The Hartree–Fock weight in benzimidazole, from energy moments

Benzimidazole, C₇H₆N₂, has the SMILES c1ccc2[nH]cnc2c1, whose order numbers its heavy atoms. It is held planar, with these (y, z) in Å: C1 (0.91, −1.90), C2 (−0.50, −1.97), C3 (−1.28, −0.82), C4 (−0.61, 0.41), N5 (−1.04, 1.72), C6 (0.09, 2.51), N7 (1.21, 1.83), C8 (0.81, 0.50), C9 (1.58, −0.67). Hydrogens lie on the outer bisectors, with C–H = 1.09 Å and N–H = 1.01 Å. Ĥ is the Coulomb Hamiltonian of 8 of its 10 valence π electrons (54 electrons in all are frozen) in 8 orbitals: π₂² π₃² π₄² π₅² of Hartree–Fock (RHF) in 6-31G, and the 4 virtual π combinations closest to the STO-3G space. Its rounded integrals define a finite-basis problem, not the continuum one. Energies are in mEh, with totals counted from E(RHF) = −377.315 Eh. The Fock levels are π₂ −474 (20% each on C1 and C2), π₃ −430 (36% on N7), π₄ −312 (30% on C1), π₅ −307 (24% on C2), π₆ 195 (25% on C6), π₇ 244 (31% each on C1 and C4), π₈ 303 (28% on N7) and π₉ 461 (19% on C8). Percentages are uncertified weights of orbitals on atoms and, below, of vectors in excitations i → a of the RHF determinant (only the largest are listed).

ψ is the lowest of 1764 ¹A′ states (in Cs), with energy E₀. Bound w = |⟨Φ|ψ⟩|², for the RHF determinant Φ, from its Lanczos coefficients a_k (diagonal) and b_k, which encode its energy moments, and a sharp floor under the second level. Bounds are rounded outwards. Widths are taken from the printed bounds; other table entries, intermediate steps and diagnostics use unrounded values.

As exceptions, (V/D)², the share of the variance and the share of the slack come from the printed numbers.

The second ¹A′ level (38% π₄ → π₆), rounded down, is β = 153. A verified Cholesky factorization of Ĥ − β plus a rank-one term proves that only ψ lies below it (this step needs the whole matrix, and is not timed below). So w is Φ's whole weight below 153. These are the heaviest excitations in ψ, each with the norm V and mean energy D of its part of ĤΦ, and the first-order weight (V/D)² (all uncertified):
excitation | coupling V | energy D | (V/D)² | weight in ψ
π₄ π₅ → π₆ π₇ | 82 | 731 | 0.013 | 0.014
π₃ π₅ → π₆ π₈ | 69 | 919 | 0.0056 | 0.0099
π₄² → π₇² | 65 | 671 | 0.0094 | 0.0096
π₅² → π₆² | 57 | 606 | 0.0088 | 0.0093
π₂ π₄ → π₇ π₉ | 61 | 1178 | 0.0027 | 0.0060

Their V² make up 35% of the variance, b₁² = 256.31². With a₁ = 0, Cantelli's inequality gives w ≥ 153²/(153² + 256.31²) ≈ 0.262. Next, a₂ = 869.94, so the Ritz values are 434.97 ∓ √(434.97² + 256.31²) = −69.90 and 939.84. As E₀ is below the first, averaging (Ĥ − 939.84)² in Φ gives w ≤ (256.31² + 939.84²)/1009.74² ≈ 0.931 (Gauss). For the other side, the pivots of the Lanczos matrix minus β start from d₁ = −153, with d₂ = 869.94 − 153 + 256.31²/153 = 1146.3. Closing the chain with a* = β + b₂²/d₂ = 153 + 411.88²/1146.3 = 301.0 makes β an eigenvalue, with the levels −114.2, 153 and 1132.1 (Gauss–Radau) and the lowest eigenvector (1, −0.4454, 0.4419). No spectrum with these moments has less weight below β (Chebyshev–Markov–Stieltjes), so w ≥ 1/(1 + 0.4454² + 0.4419²) ≈ 0.717.

Repeating this for 8 steps (13 ms to find a_k and b_k), the lowest levels also enclose E₀ (Lehmann, Ritz). The last column uses the uncertified w = 0.8939:
k | a_k | b_k | d_k | a* | E₀ ≥ | E₀ ≤ | w ≥ | w ≤ | width/(1 − w)
1 | 0 | 256 | −153 | −276 | −429.4 | 0 | 0.262 | 1 | 7.0
2 | 870 | 412 | 1146 | 301 | −114.2 | −69.9 | 0.717 | 0.931 | 2.0
3 | 1359 | 647 | 1058 | 549 | −88.4 | −79.0 | 0.844 | 0.907 | 0.59
4 | 1654 | 758 | 1105 | 672 | −83.6 | −81.1 | 0.877 | 0.898 | 0.20
5 | 2014 | 845 | 1341 | 685 | −82.26 | −81.64 | 0.8890 | 0.8951 | 0.057
6 | 2176 | 831 | 1491 | 616 | −81.90 | −81.76 | 0.8927 | 0.8943 | 0.015
7 | 1946 | 901 | 1330 | 764 | −81.824 | −81.786 | 0.89356 | 0.89403 | 0.0044
8 | 2058 | 971 | 1294 | 881 | −81.806 | −81.794 | 0.89378 | 0.89395 | 0.0016

At k = 3, 79% of the slack is in the lower bound, whose spectrum puts 0.087 at 153. The true second level has 8.5×10⁻⁶, and the heaviest excited levels have 0.0061 at 432 (23% π₂ → π₇), 0.0064 at 448 (11% π₅² → π₆²) and 0.020 at 454 (14% π₅² → π₆ π₇), uncertified. Lowering β to 36 or −35 would leave w ≥ 0.724 or 0.346. Knowing E₀ = −81.80 would give Eckart's w ≥ 153/234.80 ≈ 0.651, and Gordon's w ≤ 1/(1 + (81.80/256.31)²) ≈ 0.908, and then [0.863, 0.897] at k = 2, [0.8871, 0.8945] at k = 3 and [0.8922, 0.8941] at k = 4.